Cutting a C₂₀H₁₆ hydrocarbon with three hexagons into fragments: lower bounds in the extended Hubbard model

The molecule is C₂₀H₁₆, with the SMILES C=Cc1ccc2ccccc2c1C=Cc1ccccc1. Its 20 carbons, numbered in that order, have one π orbital each, and the 22 bonds are 1–2–…–20, 3–12, 6–11 and 15–20. The Hamiltonian is H = −t Σ hᵢⱼ + U Σ nᵢ↑nᵢ↓ + V Σ (nᵢ − 1)(nⱼ − 1), where hᵢⱼ = Σσ (c†ᵢσ cⱼσ + h.c.) hops along a bond. Here t = 1, U = 12 and V = 1 on the bonds, so energies are in units of t.

We bound E₀, the lowest energy of this finite lattice model with 20 π electrons, using interacting pieces of at most six atoms.

Bounds are rounded outwards (lower ones down, upper ones up, after a tiny safety margin that can shift even round values). Gaps and percentages come from the printed numbers.

From above, the best determinant found, which breaks spin symmetry with |n↑ − n↓| up to 0.98, gives −3.953 and a matrix-product state of bond dimension 300 gives E₀ ≤ −5.257, with a hopping energy of −10.2. For a lower bound, put xᵢ = nᵢ − 1 and qᵢ = xᵢ²/2. Since Σxᵢ = 0, the on-site terms equal 12Σqᵢ. If H is cut into pieces, E₀ is at least the sum of their lowest eigenvalues, each taken over all electron numbers N and spins S (Anderson's bound).

Start with the bonds. Each term is shared equally among those of the 22 pieces that contain it. Like pieces share a row.

piece | how many | N, S | energy ≥
−h₁₂ + 12q₁ + 6q₂ + x₁x₂ | 1 | 2, 0 | −0.47214
−h₂₃ + 6q₂ + 4q₃ + x₂x₃ | 9 | 2, 0 | −0.82843
−h₃,₁₂ + 4(q₃ + q₁₂) + x₃x₁₂ | 3 | 2, 0 | −1.00001
−h₄₅ + 6(q₄ + q₅) + x₄x₅ | 9 | 2, 0 | −0.70157

So E₀ ≥ −0.47214 − 9×0.82843 − 3×1.00001 − 9×0.70157 = −17.24217. The pieces' ground states disagree: ⟨q₂⟩ is 0.026 in {1, 2} but 0.073 in {2, 3} (the symmetry-averaged trial state has 0.021). Moving a little of a term to the piece where it contributes the higher energy raises the sum.

The next table tunes the shares, then adds a free-electron piece that spans the whole graph (its minimum is −Σ|one-electron levels|), and then lets overlapping pieces trade terms Sᵢ·Sⱼ, xᵢxⱼ and longer hops that cancel in the sum. A piece that lies inside a larger one is dropped. A linking piece is a bond that those rings miss, with its neighbours if that makes at most six.

pieces | how many | atoms in each | equal | tuned | free piece | trades | gap/hopping energy | seconds
bonds | 22 | 2 | −17.243 | −16.859 | −16.245 | −16.245 | 108% | 4.3
stars (an atom and its neighbours) | 19 | 3–4 | −9.060 | −6.488 | −6.488 | −6.431 | 12% | 14
connected triples | 29 | 3 | −10.002 | −7.574 | −7.574 | −7.553 | 23% | 16
hexagons with linking pieces | 7 | 4–6 | −7.115 | −6.067 | −6.067 | −6.004 | 7.3% | 41
connected sets of four | 44 | 4 | −9.451 | −6.140 | −6.140 | −5.960 | 6.9% | 120
bonds with all their neighbours | 21 | 4–6 | −8.472 | −5.900 | −5.900 | −5.754 | 4.9% | 73

For the bonds with all their neighbours, the three steps remove 80%, 0% and 5% of the equal shares' gap. The connected sets of four end above the hexagons with linking pieces, although the latter have up to six atoms.

Here is a whole certificate on the hexagons with linking pieces, with the shares from the column “tuned” rounded. A piece's slack is its mean in the trial state less its bound.

piece | copies | N, S | energy ≥ | slack
−(h₁₂ + h₂₃) − 0.5h₃₄ − 0.4h₃,₁₂ + 12(q₁ + q₂) + 12.2q₃ + 1.3q₄ + x₁x₂ + x₂x₃ + x₃x₄ + 1.5x₃x₁₂ | 1 | 5, 1/2 | −0.739 | 0.054
−0.5h₃₄ − (h₄₅ + h₅₆) − 0.4h₆,₁₁ − 0.1q₃ + 10.7q₄ + 12q₅ + 5.9q₆ + 2.7q₁₁ + x₄x₅ + x₅x₆ + x₁₁x₁₂ + 0.5x₆x₁₁ | 1 | 5, 1/2 or 7, 1/2 | −0.874 | 0.186
−0.6h₃,₁₂ − (h₁₁,₁₂ + h₁₂,₁₃) − 0.2h₁₃,₁₄ − 0.1q₃ + 3q₁₁ + 12q₁₂ + 10.9q₁₃ + 0.3q₁₄ − 0.5x₃x₁₂ + 0.7x₁₂x₁₃ + 2.8x₁₃x₁₄ | 1 | 4, 0 or 6, 0 | −0.840 | 0.242
−(h₆₇ + h₇₈ + h₈₉ + h₉,₁₀ + h₁₀,₁₁) − 0.6h₆,₁₁ + 6.1q₆ + 12(q₇ + q₈ + q₉ + q₁₀) + 6.3q₁₁ + x₆x₇ + x₇x₈ + x₈x₉ + x₉x₁₀ + x₁₀x₁₁ + 0.5x₆x₁₁ | 1 | 6, 0 | −1.637 | 0.273
−0.1(h₁₃,₁₄ + h₁₄,₁₅) + 0.8q₁₃ + 1.1q₁₄ + 0.3x₁₂x₁₃ − 0.2x₁₄x₁₅ | 1 | 3, 1/2 or 5, 1/2 | −0.076 | 0.021
−0.7h₁₃,₁₄ − 0.9h₁₄,₁₅ − 0.3(h₁₅,₁₆ + h₁₅,₂₀) + 0.3q₁₃ + 10.6q₁₄ + 12.3q₁₅ + 0.5(q₁₆ + q₂₀) − 1.8x₁₃x₁₄ + 1.2x₁₄x₁₅ + 2.8(x₁₅x₁₆ + x₁₅x₂₀) | 1 | 5, 1/2 | −0.565 | 0.070
−0.7(h₁₅,₁₆ + h₁₅,₂₀) − (h₁₆,₁₇ + h₁₇,₁₈ + h₁₈,₁₉ + h₁₉,₂₀) − 0.3q₁₅ + 11.5(q₁₆ + q₂₀) + 12(q₁₇ + q₁₈ + q₁₉) − 1.8(x₁₅x₁₆ + x₁₅x₂₀) + x₁₆x₁₇ + x₁₇x₁₈ + x₁₈x₁₉ + x₁₉x₂₀ | 1 | 6, 0 | −1.400 | 0.028

So E₀ ≥ −0.739 − 0.874 − 0.840 − 1.637 − 0.076 − 0.565 − 1.400 = −6.131. The slacks add up to 0.874, which is this certificate's gap, and 31% of that lies in the piece on {6, 7, 8, 9, 10, 11}. The best entry in the table of all the cuts gives −5.754 ≤ E₀ ≤ −5.257.